Local energies for a lattice exciton on a bow tie

The bonds ⟨ij⟩ are 1–2, 1–3, 2–3, 3–4, 3–5, 4–5. An electron hops with amplitude −t and a hole with −t′. They have energy U on the same site and V on bonded sites. Enclose the lowest eigenvalue E₀ for
  (a) t = 2; t′ = 3; U = −6; V = −1
  (b) t = 3; t′ = 4; U = −3; V = 0
  (c) t = 2; t′ = 4; U = −3; V = −2

Bounds are rounded outwards (lower ones down, upper ones up). Percentages come from the rounded numbers as printed.

(a) Let ψ depend on the particles' sites, in the order named. No off-diagonal element is positive, so by Perron–Frobenius some ground state is nonnegative and has every symmetry. Up to the site permutations (1 4 2 5) and (1 2), the amplitudes (with their weights) are ψ₁ on [1,1] (4), ψ₂ on [1,2] (4), ψ₃ on [1,3] (4), ψ₄ on [1,4] (8), ψ₅ on [3,1] (4), ψ₆ on [3,3] (1). The weight w counts the configurations that share an amplitude. H is symmetric for the squared norm Σ wψ², and ⟨H⟩ = Σ wψ(Hψ)/Σ wψ². On the amplitudes, H acts as
  (Hψ)₁ = −6ψ₁ − 5ψ₂ − 3ψ₃ − 2ψ₅
  (Hψ)₂ = −5ψ₁ − ψ₂ − 3ψ₃ − 2ψ₅
  (Hψ)₃ = −3ψ₁ − 3ψ₂ − 3ψ₃ − 6ψ₄ − 2ψ₆
  (Hψ)₄ = −3ψ₃ − 5ψ₄ − 2ψ₅
  (Hψ)₅ = −2ψ₁ − 2ψ₂ − 4ψ₄ − 4ψ₅ − 3ψ₆
  (Hψ)₆ = −8ψ₃ − 12ψ₅ − 6ψ₆
The row sums are −16, −11, −17, −10, −15, −26, so E₀ ≥ −26 (Gershgorin).

For any positive ψ, the lowest level is a weighted average of the entry-by-entry ratios Hψ/ψ, as the overlap of ψ with that nonnegative ground state shows. So the least ratio is a lower bound (Barta), while ⟨H⟩ is an upper bound. ψ = (2, 2, 2, 1, 2, 4) gives Hψ = (−32, −22, −32, −15, −32, −64), with ratios −16, −11, −16, −15, −16, −16. The least gives E₀ ≥ −16, and ⟨H⟩ = (−256 − 176 − 256 − 120 − 256 − 256)/(16 + 16 + 16 + 8 + 16 + 16) = −15.

ψ = (8, 6, 9, 5, 10, 20) gives Hψ = (−125, −93, −139, −72, −148, −312), with ratios of about −15.625, −15.5, −15.44, −14.4, −14.8, −15.6. The least gives E₀ ≥ −125/8 = −15.625, and ⟨H⟩ = (−4000 − 2232 − 5004 − 2880 − 5920 − 6240)/(256 + 144 + 324 + 200 + 400 + 400) = −6569/431 ≤ −15.2412.

ψ = (31, 23, 34, 17, 36, 76) gives Hψ = (−475, −352, −518, −259, −548, −1160), with ratios of about −15.32, −15.30, −15.24, −15.24, −15.22, −15.26. The least gives E₀ ≥ −475/31 ≥ −15.3226, and ⟨H⟩ = (−58900 − 32384 − 70448 − 35224 − 78912 − 88160)/(3844 + 2116 + 4624 + 2312 + 5184 + 5776) ≤ −15.2593.

Hence −15.3226 ≤ E₀ ≤ −15.2593, a gap of 0.68% of the trial energy's depth below the best unsymmetrized configuration (at −6). Numerically (uncertified) E₀ ≈ −15.2595, so the lower bound has over 99% of the slack.

(b) Now
  (Hψ)₁ = −3ψ₁ − 7ψ₂ − 4ψ₃ − 3ψ₅
  (Hψ)₂ = −7ψ₁ − 4ψ₃ − 3ψ₅
  (Hψ)₃ = −4ψ₁ − 4ψ₂ − 3ψ₃ − 8ψ₄ − 3ψ₆
  (Hψ)₄ = −4ψ₃ − 7ψ₄ − 3ψ₅
  (Hψ)₅ = −3ψ₁ − 3ψ₂ − 6ψ₄ − 4ψ₅ − 4ψ₆
  (Hψ)₆ = −12ψ₃ − 16ψ₅ − 3ψ₆
The row sums are −17, −14, −22, −14, −20, −31, so E₀ ≥ −31.

ψ = (2, 2, 3, 2, 3, 5) gives Hψ = (−41, −35, −56, −35, −56, −99), with ratios of about −20.5, −17.5, −18.67, −17.5, −18.67, −19.8. The least gives E₀ ≥ −41/2 = −20.5, and ⟨H⟩ = (−328 − 280 − 672 − 560 − 672 − 495)/(16 + 16 + 36 + 32 + 36 + 25) = −3007/161 ≤ −18.6770.

ψ = (8, 7, 11, 7, 11, 20) gives Hψ = (−150, −133, −209, −126, −211, −368), with ratios of about −18.75, −19, −19, −18, −19.18, −18.4. The least gives E₀ ≥ −211/11 ≥ −19.1819, and ⟨H⟩ = (−4800 − 3724 − 9196 − 7056 − 9284 − 7360)/(256 + 196 + 484 + 392 + 484 + 400) ≤ −18.7251.

ψ = (37, 33, 50, 30, 51, 90) gives Hψ = (−695, −612, −940, −563, −954, −1686), with ratios of about −18.78, −18.55, −18.8, −18.77, −18.71, −18.73. The least gives E₀ ≥ −94/5 = −18.8, and ⟨H⟩ = (−102860 − 80784 − 188000 − 135120 − 194616 − 151740)/(5476 + 4356 + 10000 + 7200 + 10404 + 8100) ≤ −18.7350.

Hence −18.8 ≤ E₀ ≤ −18.7350, a gap of 0.41% of the trial energy's depth below the best unsymmetrized configuration (at −3). Numerically E₀ ≈ −18.7353, so the lower bound has over 99% of the slack.

(c) Now
  (Hψ)₁ = −3ψ₁ − 6ψ₂ − 4ψ₃ − 2ψ₅
  (Hψ)₂ = −6ψ₁ − 2ψ₂ − 4ψ₃ − 2ψ₅
  (Hψ)₃ = −4ψ₁ − 4ψ₂ − 4ψ₃ − 8ψ₄ − 2ψ₆
  (Hψ)₄ = −4ψ₃ − 6ψ₄ − 2ψ₅
  (Hψ)₅ = −2ψ₁ − 2ψ₂ − 4ψ₄ − 6ψ₅ − 4ψ₆
  (Hψ)₆ = −8ψ₃ − 16ψ₅ − 3ψ₆
The row sums are −15, −14, −22, −12, −18, −27, so E₀ ≥ −27.

ψ = (2, 2, 3, 2, 3, 5) gives Hψ = (−36, −34, −54, −30, −54, −87), with ratios −18, −17, −18, −15, −18, −17.4. The least gives E₀ ≥ −18, and ⟨H⟩ = (−288 − 272 − 648 − 480 − 648 − 435)/(16 + 16 + 36 + 32 + 36 + 25) = −2771/161 ≤ −17.2111.

ψ = (8, 8, 11, 6, 11, 18) gives Hψ = (−138, −130, −192, −102, −194, −318), with ratios of about −17.25, −16.25, −17.45, −17, −17.64, −17.67. The least gives E₀ ≥ −53/3 ≥ −17.6667, and ⟨H⟩ = (−4416 − 4160 − 8448 − 4896 − 8536 − 5724)/(256 + 256 + 484 + 288 + 484 + 324) = −9045/523 ≤ −17.2944.

ψ = (20, 19, 28, 15, 29, 48) gives Hψ = (−344, −328, −484, −260, −504, −832), with ratios of about −17.2, −17.26, −17.29, −17.33, −17.38, −17.33. The least gives E₀ ≥ −504/29 ≥ −17.3794, and ⟨H⟩ = (−27520 − 24928 − 54208 − 31200 − 58464 − 39936)/(1600 + 1444 + 3136 + 1800 + 3364 + 2304) ≤ −17.3106.

Hence −17.3794 ≤ E₀ ≤ −17.3106, a gap of 0.48% of the trial energy's depth below the best unsymmetrized configuration (at −3). Numerically E₀ ≈ −17.3110, so the lower bound has over 99% of the slack.